The mixture A₄B₃C₃ in a one-dimensional trap, with contact forces

Four bosons A of mass 1, three bosons B of mass 1 and three bosons C of mass 1 move in ℝ, each with p²/2m + ½mx² (ħ = ω = 1). A pair at distance r has V = 0.25δ(r) for AA, V = 0.5δ(r) for AB, V = −0.25δ(r) for AC, V = 0.5δ(r) for BB, V = −δ(r) for BC and V = −0.25δ(r) for CC. E is the ground-state energy.

Bounds, including those on the pairs' levels, are rounded outwards (lower ones down, upper ones up). The gap and percentages come from the printed numbers.

The total mass is 4 + 3 + 3 = 10. Post's identity makes H − 1/2 a sum of pair terms ½wp² + ½kr² + V, with k = mm′/10 and w = (m + m′)²/(10mm′). For gδ(r) the lowest level is η√(wk), where 2Γ(¾ − η/2)/Γ(¼ − η/2) = −γ and γ = g/(w³k)^¼.
pair | number | k | w | √(wk) | γ | η | level ≥
AA | 6 | 1/10 | 2/5 | 0.2000 | 0.8839 | 0.8608 | 0.1721
AB | 12 | 1/10 | 2/5 | 0.2000 | 1.7678 | 1.0498 | 0.2099
AC | 12 | 1/10 | 2/5 | 0.2000 | −0.8839 | −0.2109 | −0.0422
BB | 3 | 1/10 | 2/5 | 0.2000 | 1.7678 | 1.0498 | 0.2099
BC | 9 | 1/10 | 2/5 | 0.2000 | −3.53553 | −6.2302 | −1.2461
CC | 3 | 1/10 | 2/5 | 0.2000 | −0.8839 | −0.2109 | −0.0422
So E ≥ 0.5 + 6 × 0.1721 + 12 × 0.2099 − 12 × 0.0422 + 3 × 0.2099 − 9 × 1.2461 − 3 × 0.0422 = −7.1668.

The internal kinetic energy of A₄, B₃ and C₃ can be reshared, since any normalized mix of pᵢ − P/N, pⱼ − P′/N′ and two species' relative momentum is conjugate to r, with P and P′ their total momenta. A share s from N bosons of total mass M gives like pairs w = 4s/M, and n unlike pairs √w = Σ√(s(N − 1)²/Mn) + √((M + M′)²/10MM′n). A gives 0.175 (was 2/5) to AA, 0.232 (was 3/10) to AB and 0.593 (was 3/10) to AC; B gives 0.04 (was 2/5) to AB, 0.056 (was 3/10) to BB and 0.904 (was 3/10) to BC; C gives 0.085 (was 2/5) to AC, 0.742 (was 3/10) to BC and 0.173 (was 3/10) to CC (0.11 s to optimize).
pair | w, rounded down | √(wk) | γ | η | level ≥
AA | 0.175 × 1 ≥ 0.17500 | 0.1323 | 1.643 | 1.0294 | 0.1361
AB | [√(0.232 × 3/16) + √(0.04 × 1/9) + √(49/1440)]² ≥ 0.21132 | 0.1454 | 2.853 | 1.1766 | 0.1710
AC | [√(0.593 × 3/16) + √(0.085 × 1/9) + √(49/1440)]² ≥ 0.37834 | 0.1945 | −0.9216 | −0.2525 | −0.0492
BB | 0.056 × 4/3 ≥ 0.074666 | 0.08641 | 6.225 | 1.3323 | 0.1151
BC | [√(0.904 × 4/27) + √(0.742 × 4/27) + √(2/45)]² ≥ 0.82506 | 0.28724 | −2.05417 | −2.05480 | −0.5903
CC | 0.173 × 4/3 ≥ 0.23066 | 0.15187 | −1.33571 | −0.78276 | −0.1189
Now E ≥ 0.5 + 6 × 0.1361 + 12 × 0.1710 − 12 × 0.0492 + 3 × 0.1151 − 9 × 0.5903 − 3 × 0.1189 = −2.5459.

From above take exp(−½Σar²), with a = 0.069 for AA, 0.036 for AB, 0.11 for AC, 0.083 for BB, 0.46 for BC and 0.27 for CC. A pair has ⟨r²⟩ = (1/2)R and ⟨δ⟩ = 1/√(πR), where R is its resistance in a network of conductances a. Modes within A have stiffness 4 × 0.069 + 3 × 0.036 + 3 × 0.11 = 0.714, within B have stiffness 4 × 0.036 + 3 × 0.083 + 3 × 0.46 = 1.773 and within C have stiffness 4 × 0.11 + 3 × 0.46 + 3 × 0.27 = 2.63. Energies are rounded up.
pair | R | (1/4)a(1/m + 1/m′) | (1/4)kR | ⟨V⟩ | all such pairs
AA | 2/0.714 ≈ 2.801 | 0.0345 | 0.0701 | 0.0843 | 1.1334
AB | (3/4)/0.714 + (2/3)/1.773 + 1/1.433 ≈ 2.1243 | 0.0180 | 0.0532 | 0.1936 | 3.1776
AC | (3/4)/0.714 + (2/3)/2.63 + 1/1.7112 ≈ 1.8883 | 0.0550 | 0.0473 | −0.1026 | −0.0036
BB | 2/1.773 ≈ 1.12803 | 0.0415 | 0.0283 | 0.2657 | 1.0065
BC | (2/3)/1.773 + (2/3)/2.63 + 1/4.4655 ≈ 0.8534 | 0.2300 | 0.0214 | −0.6107 | −3.2337
CC | 2/2.63 ≈ 0.7605 | 0.1350 | 0.0191 | −0.1617 | −0.0228
With the centre of mass, E ≤ 2.5574.

So −2.5459 ≤ E ≤ 2.5574. The gap 5.1033 is 47% of the trial state's Σ|⟨V⟩| = 10.8, and resharing closed 48% of Post's. Gaussians of the unrounded widths overshoot the reshared levels by totals of 0.2035 for AA, 1.2080 for AB, 0.5279 for AC, 0.5863 for BB, 2.1842 for BC and 0.1564 for CC, leaving 0.2370 for the trial state's extra kinetic energy and rounding. Attraction wins, as E is below the free 5.

Changing only AB gives:
V for AB | A's share to AB | Post | reshared | upper
−0.5δ(r) | 0.638 | −13.266 | −8.822 | −3.342
0.25δ(r) | 0.16 | −7.621 | −2.849 | 1.321
δ(r) | 0.308 | −6.742 | −2.272 | 4.694